Weighted clusters for the spin-1/2 Heisenberg model on a bond-depleted kagome lattice, J = (0.5, 1, 0.6)

Spins 1/2 sit on an infinite kagome lattice with 1/6 of its bonds removed. Its 2D cell has six sites (A, B, C1 to C4), and C2(1,0) is C2 shifted by (1,0) cells. Each cell's ten bonds form three symmetry classes:
class 1, J₁ = 0.5: A–C1, A–C2(1,0), A–C3(0,1), A–C4(1,1) (making four-arm stars)
class 2, J₂ = 1: B–C1, B–C2, B–C3, B–C4 (making four-arm stars)
class 3, J₃ = 0.6: C1–C2, C3–C4 (making dimers)
H = Σ J Sᵢ·Sⱼ counts each bond once, with ħ = 1. Bound the ground-state energy per site, e.

Bounds are rounded outwards (lower ones down, upper ones up). Gaps and percentages come from the printed numbers.

Let c₁, c₂, c₃ be the means of ⟨S·S⟩ over each class. Then e = (1/3)c₁ + (2/3)c₂ + 0.2 c₃. Adding angular momenta shows 4c₁ ≥ −3/2 on a four-arm star (A, C1, C2(1,0), C3(0,1), C4(1,1)), 4c₂ ≥ −3/2 on a four-arm star (B, C1, C2, C3, C4) and 2c₂ + c₃ ≥ −3/4 on a triangle (B, C1, C2). Multiplying by 1/12, 1/15 and 0.2 and summing gives e ≥ −0.3750.

Any state bounds e from above. These repeat a unit along the given cell vectors, perhaps with commuting or disjoint gates on top, so that interval arithmetic can evaluate them on the infinite lattice.
optimized unit | repeated by | e ≤
twelve unentangled spins | (1,1) (1,−1) | −0.2027
twelve spins with 20 commuting gates exp(−iθSᶻSᶻ), one a bond, in local axes | (1,1) (1,−1) | −0.3035
two 12-site clusters | (3,−1) (1,1) | −0.2985
two 12-site clusters joined by one 4-site and three 3-site gates | (3,−1) (1,1) | −0.3132

For Anderson's cluster bound, spread one cell's total couplings, 2 for c₁, 4 for c₂ and 1.2 for c₃, over the matching terms in a cluster, to make an operator W. Averaged over its symmetry copies, ⟨W⟩ = 6e in the ground state, so e ≥ λ/6 for its lowest eigenvalue λ. The weights can be tuned, and other terms added with weights that cancel over equivalent places, since neither changes that average. These are six of 50 clusters tried with tuned weights, each the best trade-off of bound and simplicity in its size range, except V, picked as a weaker contrast:
I, C1 with its three neighbours and two further sites: C1, B, C2, A, C2(1,0), C3
II, C1 with its three neighbours and four further sites: C1, B, C2, A, C3, C4, C2(1,0), C3(0,1)
III, C1 with its three neighbours and seven further sites: C1, B, C2, A, C3, C4, C2(1,0), C3(0,1), A(−1,0), C4(1,1), C4(0,1)
IV, a triangle with its four neighbours and six further sites: B, C1, C2, C3, C4, A, A(−1,0), C3(0,1), C4(0,1), C1(−1,0), C2(1,0), C3(−1,1), C4(1,1)
V, B with its four neighbours and eight further sites: B, C1, C2, C3, C4, A, A(−1,0), A(0,−1), A(−1,−1), C1(0,−1), C2(0,−1), C3(0,1), C4(0,1)
VI, a hexagon with its six neighbours and four further sites: A, C1, C2, A(−1,0), C4(0,1), C3(0,1), B, B(0,1), C1(−1,0), C2(1,0), C3(−1,1), C4(1,1), C3, C4, C1(0,1), C2(0,1)

The table has certified lower bounds on e, with the number of free weights in brackets. The gap is from a row's best bound to the best trial state's energy, relative to that energy's magnitude, 0.3132.
cluster | sites | bonds by class | equal weights | tuned weights | added pair terms | added four-site terms | gap | seconds
I | 6 | 2+3+1 | −0.4628 | −0.3920 (3) | none free | none free | 25% | 0.1
II | 8 | 3+4+2 | −0.3496 | −0.3442 (6) | −0.3441 (8) | −0.3433 (17) | 9.6% | 0.2
III | 11 | 6+4+3 | −0.3762 | −0.3316 (10) | −0.3268 (29) | not run | 4.3% | 1
IV | 13 | 8+4+3 | −0.3716 | −0.3294 (6) | −0.3251 (14) | not run | 3.8% | 2
V | 13 | 8+4+4 | −0.3929 | −0.3565 (2) | −0.3565 (3) | not run | 14% | 0.6
VI | 16 | 8+8+4 | −0.3296 | −0.3258 (3) | −0.3237 (4) | not run | 3.4% | 21
On VI, tuned weights close 23% of the gap from −0.3296 and added pair terms 13%. The 11 sites of III beat the 13 of V by 0.0297.

Number the sites of VI from 1 to 16. Each row's terms share its weight evenly.
for | terms | equal weight | mean in a ground state of that W | tuned weight
c₁ | 1–2, 1–6, 3–4, 4–5 | 1 | −0.285 | 1.203
c₁ | 1–10, 1–12, 4–9, 4–11 | 1 | −0.413 | 0.797
c₂ | 2–7, 3–7, 5–8, 6–8 | 2 | −0.483 | 2.388
c₂ | 7–13, 7–14, 8–15, 8–16 | 2 | 0.000 | 1.612
c₃ | 2–3, 5–6 | 0.6 | 0.225 | 0.801
c₃ | 13–14, 15–16 | 0.6 | −0.750 | 0.399
Equal weights let c₂ be −0.483 on 2–7 but 0.000 on the equivalent 7–13. Tuning gives these two terms the weights 0.60 and 0.40, and both means become −0.277 in a mixture of the tuned W's lowest states. For total Sᶻ = 0, 1, 2, 3, 4, W's lowest levels are −1.9544, −1.9544, −1.9544, −1.9508, −1.9336, and no other sector goes below the least of them. With these rounded weights, interval Cholesky factorization proves W ≥ −1.9544, so e ≥ −0.3258.

That optimum still tells apart operators that the lattice makes equivalent. Added terms equalize the set below.
added terms | mean beforehand | weight
S·S on 2–6, 3–5 | 0.175 | −0.192
S·S on 9–11, 10–12 | 0.250 | 0.192
The six earlier weights are now 1.138, 0.862, 2.418, 1.582, 0.812, 0.388. With this rounding, W ≥ −1.9420, so e ≥ −0.3237, a gain of 0.0021.

So −0.3237 ≤ e ≤ −0.3132, which is 0.1105 to 0.1210 below the unentangled state's −0.2027. Diagonalizing 18 sites with periods (3,0) (0,1) gives an uncertified −0.3233.
uncertified mean | optimum of cluster VI | best trial state | difference × coefficient in e
c₁ | −0.3466 | −0.3469 | −0.0001
c₂ | −0.2776 | −0.3398 | −0.0415
c₃ | −0.1154 | 0.1444 | 0.0520
The last column adds up to 0.0104, which differs from cluster VI's gap of 0.0105 owing to rounding.

Retuning cluster IV, without added terms, at other values of J₁ gives these bounds, beside its uncertified means:
J₁ | e ≥ | c₁ | c₂ | c₃
−0.1 | −0.2274 | 0.19 | −0.26 | −0.21
0.1 | −0.2362 | −0.33 | −0.26 | −0.19
0.3 | −0.2821 | −0.35 | −0.27 | −0.16
0.7 | −0.3774 | −0.36 | −0.28 | −0.11
0.9 | −0.4257 | −0.36 | −0.28 | −0.11
1.3 | −0.5227 | −0.37 | −0.29 | −0.07
Used as a trial state at another J₁, the original ground state has energy e + ((2/3)c₁)(J₁ − 0.5), which can't be below that row's bound. Since e ≤ −0.3132, J₁ = 1.3 gives c₁ ≥ (−0.5227 + 0.3132)/(8/15) ≥ −0.393 and J₁ = 0.1 gives c₁ ≤ (−0.2362 + 0.3132)/(−4/15) ≤ −0.288.